Slowest relaxation of collisions that conserve two charges

N particles react by
A + C ⇌ 2B, k = 8 forward, 2 back
A + D ⇌ B + C, k = 1 forward, 1 back
A + F ⇌ B + E, k = 8 forward, 2 back
B + D ⇌ 2C, k = 1 forward, 4 back
B + F ⇌ C + E, k = 1 forward, 1 back
C + F ⇌ D + E, k = 4 forward, 1 back
at rates k·nn′/N, or k·n(n − 1)/N for like reactants. Bound the master equation's least nonzero decay rate Δ, over all compositions, as N → ∞.

All bounds are rounded outwards (lower ones down, upper ones up). The percentage width comes from the printed bounds.

Write dp/dt = −Hp/N. Detailed balance holds at A:B:C:D:E:F = 1:2:1:2:2:1, so H is similar to a sum of positive terms hᵢⱼ, one for each pair of particles. It conserves n(B) + 2n(C) + 3n(D) − n(E) and n(B) + 2n(C) + 3n(D) + n(F). Two particles: H = [[8,−4], [−8,4]] on AC,BB; H = [[1,−1], [−1,1]] on AD,BC; H = [[8,−2], [−8,2]] on AF,BE; H = [[1,−8], [−1,8]] on BD,CC; H = [[1,−1], [−1,1]] on BF,CE; H = [[4,−1], [−4,1]] on CF,DE; and H = 0 on any other pair. So a pair term has norm 12.

Upper bounds. The fractions obey a′ = −8ac − ad − 8af + 2b² + bc + 2be, b′ = 16ac + ad + 8af − 4b² − bc − bd − 2be − bf + 4c² + ce, c′ = −8ac + ad + 2b² − bc + 2bd + bf − 8c² − ce − 4cf + de, d′ = −ad + bc − bd + 4c² + 4cf − de, e′ = 8af − 2be + bf − ce + 4cf − de, f′ = −8af + 2be − bf + ce − 4cf + de. Near an equilibrium, linear observables are eigenfunctions up to an error of order 1/√N, so each nonzero eigenvalue x of the linearized dynamics is at least Δ. Among the species present, its matrix is minus the Jacobian. For absent species it is instead minus the rate matrix of one such particle in that background, which counts as lost when a reaction leaves two of them. A search for equilibria with low x gave these examples. By composition A:B:C:D:E:F,
1:0:0:0:0:0 has [[0,0,0,0,0,0], [0,0,0,0,0,0], [0,0,8,0,0,0], [0,0,0,1,0,0], [0,0,0,0,0,0], [0,0,0,0,0,8]], x³(x − 1)(x − 8)² = 0, so Δ ≤ 1.
0:0:0:1:0:0 has [[1,0,0,0,0,0], [0,1,0,0,0,0], [0,0,0,0,0,0], [0,0,0,0,0,0], [0,0,0,0,1,0], [0,0,0,0,0,0]], x³(x − 1)³ = 0, so Δ ≤ 1.
0:0:0:0:1:0 has [[0,0,0,0,0,0], [0,2,0,0,0,0], [0,0,1,0,0,0], [0,0,0,1,0,0], [0,0,0,0,0,0], [0,0,0,0,0,0]], x³(x − 1)²(x − 2) = 0, so Δ ≤ 1.
0:0:0:0:0:1 has [[8,0,0,0,0,0], [0,1,0,0,0,0], [0,0,4,0,0,0], [0,0,0,0,0,0], [0,0,0,0,0,0], [0,0,0,0,0,0]], x³(x − 1)(x − 4)(x − 8) = 0, so Δ ≤ 1.
0:0:0:0:2:1 has [[8,−4,0,0,0,0], [−8,5,−2,0,0,0], [0,−1,6,−2,0,0], [0,0,−4,2,0,0], [0,0,0,0,0,0], [0,0,0,0,0,0]]/3, x³(9x³ − 63x² + 114x − 32) = 0, so Δ ≤ 0.3423.
27:18:3:2:324:54 has [[458,−723,198,27,−36,216], [−482,851,−762,−9,33,−198], [22,−127,822,−387,1,−6], [2,−1,−258,369,2,−12], [−432,594,108,324,41,−246], [432,−594,−108,−324,−41,246]]/428, so Δ ≤ 0.6740.

Lower bounds. H² sums products of pair terms that coincide (≥ 0), share one particle (T) or are disjoint (R ≥ 0). If T + tR ≥ κH for n particles and some fixed t, averaging over the n-subsets of N particles gives T + tR(n − 3)/(N − 3) ≥ κH(N − 2)/(n − 2). For large N the left side is at most H², so Δ ≥ κ/(n − 2). For n = 3, κ is the least generalized eigenvalue away from the zero mode. On the worst classes of connected states on which H acts, leaving out repeated spectra:
AAD,ABC,BBB: H = [[2,−1,0], [−2,9,−12], [0,−8,12]], T = [[2,−9,12], [−18,81,−108], [16,−72,96]], κ(κ − 9) = 0, κ = 0
ABD,ACC,BBC: H = [[2,−8,−2], [−1,24,−4], [−1,−16,6]], T = [[3,−104,20], [−13,384,−70], [10,−280,50]], 5κ² − 79κ − 25 = 0, κ = (79 − 3√749)/10
ABF,ACE,BBE: H = [[9,−1,−4], [−1,9,−4], [−8,−8,8]], T = [[32,16,−24], [16,16,−16], [−48,−32,40]], 5κ² − 29κ + 16 = 0, κ = (29 − √521)/10
ACD,BBD,BCC: H = [[9,−4,−2], [−8,6,−8], [−1,−2,10]], T = [[17,−8,−2], [−16,18,−40], [−1,−10,42]], 11κ² − 68κ + 89 = 0, κ = (34 − √177)/11
ACF,ADE,BBF,BCE: H = [[20,−1,−4,−2], [−4,2,0,−1], [−8,0,6,−1], [−8,−1,−2,4]], T = [[256,−15,−52,−23], [−60,2,18,4], [−104,9,18,8], [−92,4,16,11]], 19κ³ − 225κ² − 276κ + 389 = 0, κ = −1.862
ADD,BCD,CCC: H = [[2,−1,0], [−2,2,−24], [0,−1,24]], T = [[2,−2,24], [−4,19,−408], [2,−17,384]], κ² − 17κ + 15 = 0, κ = (17 − √229)/2
ADF,BCF,BDE,CCE: H = [[9,−1,−2,0], [−1,6,−1,−2], [−8,−4,4,−8], [0,−1,−1,10]], T = [[16,−5,−5,18], [−5,19,−1,−20], [−20,−4,10,−32], [9,−10,−4,34]], 32κ³ − 251κ² + 541κ − 313 = 0, κ = 0.9378
AFF,BEF,CEE: H = [[16,−2,0], [−16,3,−2], [0,−1,2]], T = [[128,−18,4], [−144,21,−6], [16,−3,2]], κ² − 9κ + 6 = 0, κ = (9 − √57)/2
BDD,CCD: H = [[2,−8], [−2,8]], T = [[2,−8], [−2,8]], κ = 1
BDF,CCF,CDE: H = [[2,−8,−1], [−1,16,−1], [−1,−8,2]], T = [[2,−64,6], [−8,160,−12], [6,−96,6]], 3κ² − 28κ − 24 = 0, κ = (14 − 2√67)/3
BFF,CEF,DEE: H = [[2,−1,0], [−2,5,−2], [0,−4,2]], T = [[2,−5,2], [−10,13,−4], [8,−8,2]], (κ + 1)(κ − 3) = 0, κ = −1
That proves nothing.
For n = 4, t = 1, κ is the least generalized eigenvalue away from the zero mode. On the worst classes of connected states on which H acts, leaving out repeated spectra:
ABFF,ACEF,ADEE,BBEF,BCEE: H = [[18,−1,0,−4,0], [−2,21,−2,−4,−4], [0,−4,3,0,−1], [−16,−8,0,10,−2], [0,−8,−1,−2,7]], T + R = [[226,−5,2,−68,12], [−10,317,−34,−60,−62], [8,−68,6,18,8], [−272,−120,18,108,2], [48,−124,8,2,40]], 263κ⁴ − 7778κ³ + 58917κ² − 8424κ − 220582 = 0, κ = −1.684
AFFF,BEFF,CEEF,DEEE: H = [[24,−2,0,0], [−24,4,−2,0], [0,−2,6,−3], [0,0,−4,3]], T + R = [[384,−36,4,0], [−432,44,−16,6], [48,−16,28,−12], [0,8,−16,6]], κ³ − 20κ² + 56κ + 72 = 0, κ = −0.9489
BDDF,CCDF,CDDE: H = [[3,−8,−1], [−2,16,−2], [−1,−8,3]], T + R = [[6,−72,12], [−18,176,−26], [12,−104,14]], 2κ² − 21κ − 15 = 0, κ = (21 − √561)/4
BDFF,CCFF,CDEF,DDEE: H = [[3,−8,−1,0], [−1,24,−1,0], [−2,−16,6,−4], [0,0,−4,4]], T + R = [[6,−128,1,4], [−16,448,−24,4], [2,−384,43,−20], [8,64,−20,12]], 4κ³ − 89κ² + 239κ + 256 = 0, κ = −0.8148
That proves nothing.

Lower bounds on Δ as n grows. Knabe's version uses only the n-particle gap ε and the pair term's norm, and the other columns are κ/(n − 2):
n | largest matrix | gap ε of H ≥ | Knabe (ε − 12)/(n − 2) | t = 0 | t = 1 | t = 100 | seconds
3 | 4 | 2 | none | fails (≈ −1.9) | fails (≈ −1.9) | fails (≈ −1.9) | 0.04
4 | 6 | 2.174 | none | fails (≈ −0.85) | fails (≈ −0.84) | fails (≈ −0.81) | 0.07
5 | 9 | 2.503 | none | fails (≈ −0.43) | fails (≈ −0.41) | fails (≈ −0.38) | 0.1
7 | 18 | 3.212 | none | fails (≈ −0.034) | fails (≈ −0.012) | 0.0185 | 0.4
10 | 40 | 4.245 | none | 0.149 | 0.149 | 0.149 | 2

So 0.149 ≤ Δ ≤ 0.3423, a width of 56% of the upper bound. A worst state (uncertified) at n = 10, t = 100 has mean composition 1:2:1:6:71:19%, against 0:0:0:0:67:33% for the best equilibrium above.